Quantum free energy of scalar vibrations on the triangular lattice with third neighbours at T = 1/8

The infinite triangular lattice with third neighbours has a site at each integer (r₁,r₂). Sites that differ by (1,0), (0,1) or (1,−1) share a bond of type 1, and those that differ by (2,0), (0,2) or (2,−2) share a bond of type 2. Each site has one displacement u, with mass 1. Bonds have energy ½κ(u − u′)², with κ = 2 on type 1 and 1 on type 2. With ħ and Boltzmann's constant 1, bound W, the excess of the quantum over the classical free energy per mode.

Bounds are rounded outwards (lower ones down, upper ones up), and the gaps between them come from the printed numbers.

W is the mean of g = T ln(sinh y/y), y = 4√x, over the eigenvalues x = ω² of D, the matrix of force constants. As a sum of T ln(1 + x/ν²) over Matsubara frequencies ν, g(x) has derivatives of alternating sign. The largest absolute row sum of D is 36, so x ≤ 36.

Summing the squares in a row of Dᵏ gives the diagonal of D²ᵏ.
D²: 18² + 6×2² + 6×1² = 354; D⁴: 354² + 6×60² + 6×30² + 6×16² + 18×4² + 6×2² + 6×1² = 154170; D⁶: 7272² + 6×1536² + 6×807² + 6×744² + 6×166² + 12×120² + 6×78² + 12×42² + 6×36² + 12×12² + 18×6² + 12×3² + 6×1² = 74672544.

For k = 0, 1, …, the moments mₖ = ⟨xᵏ⟩ begin 1, 18, 354, 7272, 154170, 3354828, 74672544, 1695477312. The means of (36 − x)xᵏ begin 18, 294, 5472, 107622, 2195292, 46101264.

A Gauss, Radau or Lobatto rule replaces the spectrum by a few weighted nodes with the same moments up to order K, fixing none, one or both ends of x's range as nodes. The others are the roots of a polynomial that is orthogonal under the weight which vanishes at those ends. The rule integrates a Hermite interpolant of g, whose remainder has one sign, so rules with a node at 0 give lower bounds and the others upper bounds.
K = 1: Lobatto gives (1/2) g(0) + (1/2) g(36), so W ≥ 1.258.
   Gauss gives g(18), so W ≤ 1.681.
K = 2: Radau gives (5/59) g(0) + (54/59) g(59/3), so W ≥ 1.621.
   Radau gives (54/59) g(49/3) + (5/59) g(36) ≈ 1.45179 + 0.21323, so W ≤ 1.666.
K = 3: Lobatto gives (335/5472) g(0) + 0.90846 g(912/49) + (155/5112) g(36) ≈ 0 + 1.557 + 0.076, so W ≥ 1.633.
   Gauss, from the roots of x² − 30x + 186, gives 0.2598 g(15 − √39) + 0.7402 g(15 + √39) ≈ 0.282 + 1.372, so W ≤ 1.654.
K = 4: Radau, from the roots of 155x² − 5577x + 47061, gives 0.03283 g(0) + 0.41652 g(13.515) + 0.55065 g(22.466) ≈ 0 + 0.58957 + 1.05476, so W ≥ 1.6443.
   Radau, from the roots of 335x² − 9123x + 47169, gives 0.18370 g(6.9378) + 0.80620 g(20.295) + 0.0101046 g(36) ≈ 0.17194 + 1.45472 + 0.02542, so W ≤ 1.6521.
K = 5: Lobatto, from the roots of 47169x² − 1569674x + 11948415, gives 0.02719 g(0) + 0.30557 g(11.787) + 0.663183 g(21.4906) + 0.004056 g(36) ≈ 0 + 0.39800 + 1.23766 + 0.01021, so W ≥ 1.6458.
   Gauss, from the roots of 1545x³ − 68600x² + 859389x − 2419842, gives 0.08848 g(3.951) + 0.56622 g(16.670) + 0.3453 g(23.78) ≈ 0.0573 + 0.9092 + 0.6838, so W ≤ 1.6503.
K = 6: Radau, from the roots of 403307x³ − 19960489x² + 298208178x − 1255047733, gives 0.0163063 g(0) + 0.118536 g(7.0951) + 0.612447 g(17.915) + 0.252711 g(24.482) ≈ 0 + 0.1125 + 1.0265 + 0.5090, so W ≥ 1.6480.
   Radau, from the roots of 1949347x³ − 82116107x² + 963458886x − 2428344323, gives 0.07648 g(3.454) + 0.48061 g(15.705) + 0.44169 g(22.966) + 0.001219 g(36) ≈ 0.0453 + 0.7447 + 0.8570 + 0.0031, so W ≤ 1.6501.

Gaps are relative to the last row's midpoint, W ≈ 1.65, and some odd K are skipped.
K | W ≥ | W ≤ | gap/W
6 | 1.6480 | 1.6501 | 0.13%
7 | 1.6483 | 1.6497 | 0.085%
8 | 1.64881 | 1.64952 | 0.043%
10 | 1.64907 | 1.64936 | 0.018%
12 | 1.64916 | 1.64929 | 0.0079%
14 | 1.649205 | 1.649258 | 0.0032%
16 | 1.649221 | 1.649245 | 0.0015%
18 | 1.649228 | 1.649240 | 0.00073%
20 | 1.6492312 | 1.6492368 | 0.00034%
These rules and 20 exact moments took 0.2 s. The Wigner–Kirkwood series begins 6 − 944/15 + 413696/315 − 1169408/35 ≈ −32155, with growing terms. Over a range of T, K = 8 gives:
T | W ≥ | W ≤
1/2 | 1.036004 | 1.036008
1/4 | 1.38756 | 1.38770
1/8 | 1.64881 | 1.64952
1/16 | 1.8223 | 1.8238
1/32 | 1.9305 | 1.9325

The derivatives of √x and ln x alternate too, so the K = 20 rules put the zero-point energy per mode at 2.08372 ≤ ⟨ω⟩/2 ≤ 2.08396. For the classical free energy T⟨ln(ω/T)⟩ they give only the upper bound 0.4348, since the lower rule has a node at ω = 0.